Two qubits with ZZ coupling, and one mode with transverse coupling

With Pauli matrices X, Y, Z and an untruncated oscillator a, in units of a's quantum,
H = 0.5(Z₁ + Z₂) + 0.25Z₁Z₂ + a†a + 0.4(X₁ + X₂)(a + a†).
Bound the ground energy E from below, by sums of squares and by constraints on the ground state's moments.

Bounds are rounded outwards (lower ones down, upper ones up). Gaps and percentages come from the printed numbers, unless stated otherwise.

H is real and commutes with Z₁Z₂(−1)^(a†a) and the relabelling (2 → 1, 1 → 2). A Ritz state with up to 10 quanta gives E ≤ −1.03784674, which is S ≈ 0.288 below the uncoupled level at −0.750. Dropping the square A†A with A = 0.4(X₁ + X₂) + a leaves −0.32 + 0.5(Z₁ + Z₂) − 0.32X₁X₂ + 0.25Z₁Z₂, so E ≥ −1.1200, a gap of 0.29 S.

Any other squares A†A may be dropped too, if what remains acts on the qubits alone. Letting A combine a, a† and qubit operators of the same symmetry gives −1.0447, closing 92% of that gap. Further terms in A, the best pair first, with the runners-up in brackets:
X₁X₂a and X₁X₂a†: −1.0394, 98% closed (in their place, the pair with Z₁Z₂a would reach about −1.0414 and that with Y₁Y₂a −1.0423).
Y₁Y₂a and Y₁Y₂a†: −1.03799, 99.8% closed (in their place, the pair with Z₁Z₂a would reach about −1.03799 and that with (Z₁a + Z₂a) −1.03931).

Allowing every A that is linear in the oscillator is the same as minimizing ⟨H⟩ over moments of degree 2 with all ⟨A†A⟩ ≥ 0, and gives −1.03799. An eigenstate also has ⟨[H, O]⟩ = 0, which that optimum violates. For example, with shares from unrounded bounds:
[H, X₁a] = −0.4 − 0.4X₁X₂ − X₁a + iY₁a + 0.5iY₁Z₂a has the mean 0.0010. Imposed alone, it closes under 1% of what is left.
[H, iY₁Z₂a] = 0.4(Y₁Y₂ − Z₁Z₂) + 0.5X₁a + X₁Z₂a − iY₁Z₂a + 0.8(Y₁Y₂a² + Y₁Y₂a†a − Z₁Z₂a² − Z₁Z₂a†a) has the mean 0.0010. Imposed alone, it closes under 1% of what is left.
A ground state has ⟨O†[H, O]⟩ ≥ 0 as well, since O cannot lower its energy. One case limits the fourth moment:
O = a²: ⟨0.8(X₁a†²a + X₂a†²a) + 2a†²a²⟩ ≤ 0.

In the table O runs over the products whose commutator fits the degree, and ⟨Oᵢ†[H, Oⱼ]⟩ is a positive matrix. A row keeps the bound from a subset of its constraints if that came out higher.
constraints | moments | lower bound | gap/S | time
degree 2: squares | 19 | −1.03799 | 5.0e-4 | 10 ms
and [H, O] | 19 | −1.03795 | 3.6e-4 | 20 ms
and O†[H, O] | 19 | −1.03795 | 3.6e-4 | 40 ms
degree 4: squares alone | 44 | −1.03799 | 5.0e-4 | 30 ms
and O†[H, O] for O = a² | 44 | −1.0378536 | 2.4e-5 | 30 ms
and [H, O] | 44 | −1.0378505 | 1.3e-5 | 30 ms
and O†[H, O] | 44 | −1.03784707* | 1.1e-6 | 0.1 s
*Proved, but the solver was too inaccurate to tell whether these constraints give more.
Squares of degree 4 alone gain nothing, as their quartic terms cannot cancel. The solver's residuals are bounded with the ground state's ‖aᵏψ‖ ≤ 0.8ᵏ, which follows from taking those powers for O. Maximizing ⟨H⟩ under the last row's constraints gives E ≤ −1.0378463 with no trial state.

With ⟨H⟩ held below the Ritz bound, the sixth row encloses these moments of the equal mixture of ground states:
moment | first row's optimum (uncertified) | proved
⟨Z₁⟩ | −0.755 | [−0.7553, −0.7552]
⟨Z₁Z₂⟩ | 0.600 | [0.6003, 0.6005]
⟨X₁a⟩ | −0.468 | [−0.4672, −0.4670]
⟨a²⟩ | 0.374 | [0.3736, 0.3738]
⟨a†a⟩ | 0.315 | [0.3146, 0.3147]